The best order of 6 unequal ions on a ring

6 classical particles move on a circle of radius 1: 3 of kind A (charge q = 1), 1 of kind B (charge q = 4), 1 of kind C (charge q = 6) and 1 of kind D (charge q = 9). A pair at chord distance r adds qq′/r. Find the order in the ground state, and enclose its energy E₀.

Bounds, including the cost of other orders, are rounded outwards (lower ones down, upper ones up), and the closest rival's energy down and its slack up. Percentages come from the printed bounds.

Clusters first. Each pair is best off diametrically opposite, which gives AA 3 × 0.5, AB 3 × 2, AC 3 × 3, AD 3 × 4.5, BC 1 × 12, BD 1 × 18, CD 1 × 27. So E₀ ≥ 87. The sum of a triple's three such pair energies has the minimum (certified as below) AAA 1.732 (×1), AAB 5.032 (×3), AAC 7.158 (×3), AAD 10.305 (×3), ABC 18.665 (×3), ABD 26.573 (×3), ACD 37.140 (×3), BCD 65.133 (×1). Each pair lies in 4 triples, and dividing the total by 4 gives E₀ ≥ 95.37. The 15 clusters of 4, divided by 6, give 102.18. The 6 clusters of 5, divided by 4, give 108.29.

In a fixed cyclic order a pair's angle θ stays between 0 and 2π, and with r = 2 sin(θ/2) its energy has a second derivative of at least (1/8)qq′. Under shifts δ with Σqδ = 0, the pairs' Taylor terms ½ × (1/8)qq′(δ − δ′)² add up to (11/8)Σqδ², as Σq = 22. So trial angles with net torques G (per radian) bound their whole order by E ≥ E_trial − Σ (2/11)G²/q. Take ABACAD at 0, 50, 99, 157, 218, 290 degrees. For each later particle, a row gives the distance, the pair energy and the torque on that particle, each calculated from the angles.
A₁ | 0.845, 4.7324, 5.074 | 1.521, 0.65754, 0.281 | 1.96, 3.06146, 0.311 | 1.891, 0.52881, −0.091 | 1.147, 7.84551, −5.602
B₂ | 0.829, 4.82284, 5.291 | 1.608, 14.92803, 5.523 | 1.989, 2.01102, 0.106 | 1.732, 20.78461, −6
A₃ | 0.97, 6.188, 5.582 | 1.723, 0.5803, 0.171 | 1.991, 4.52081, −0.218
C₄ | 1.015, 5.91088, 5.017 | 1.834, 29.44191, 6.401
A₅ | 1.176, 7.65586, 5.269
particle | G | slack
A₁ | 0.027 | 0.00013
B₂ | 0.154 | 0.0011
A₃ | 0.037 | 0.00025
C₄ | −0.002 | 1.2×10⁻⁷
A₅ | −0.066 | 0.00079
D₆ | −0.15 | 0.00045
The rows' pair energies sum to 16.82572 + 42.5465 + 11.28911 + 35.35279 + 7.65586. The minimum for ABACAD is therefore in [113.6672, 113.6700].

trial for ABACAD | lower | upper | gap/E₀
equal spacing | 108.7 | 115.1 | 5.6%
equilibrium rounded to 5° | 113.27 | 113.74 | 0.41%
equilibrium rounded to 1° | 113.6672 | 113.6700 | 0.0025%
equilibrium rounded to 0.1° | 113.66900 | 113.66916 | 0.00014%
Measured from the final upper bound, the cluster bounds leave 23%, 16%, 10% and 4.7%.

The closest rival, AACBAD, taken at 0, 30, 87, 170, 221, 291, has the torques −0.109, −0.021, 0.093, −0.01, −0.165, 0.212, so it can't go below its energy less its slack, 113.7566 − 0.0084 = 113.7482. Certifying all 10 orders (up to rotation and reflection) at their equilibria, in interval arithmetic, took 0.02 s.
rank | order | spacings, each to the nearest degree | E, at least
1 | ABACAD | 50, 49, 58, 61, 72, 70 | 113.66913
2 | AACBAD | 30, 57, 83, 51, 71, 69 | 113.7555
3 | AABCAD | 29, 47, 82, 61, 72, 68 | 113.858
4 | AACABD | 30, 57, 58, 50, 97, 69 | 113.871
5 | AABDAC | 28, 47, 96, 72, 61, 56 | 114.037
6 | AABACD | 29, 47, 49, 58, 110, 68 | 114.188
7 | AAACBD | 28, 28, 55, 84, 98, 67 | 114.191
8 | AABADC | 28, 46, 50, 70, 110, 56 | 114.251
9 | AAABCD | 28, 27, 46, 82, 110, 67 | 114.527
10 | AAABDC | 27, 27, 46, 96, 110, 55 | 114.73
The first equilibrium's energy is at most 113.66914. So 113.66913 ≤ E₀ ≤ 113.66914, and the ground state is ABACAD. Any inequivalent order costs at least 0.086 more, about 0.076% of E₀.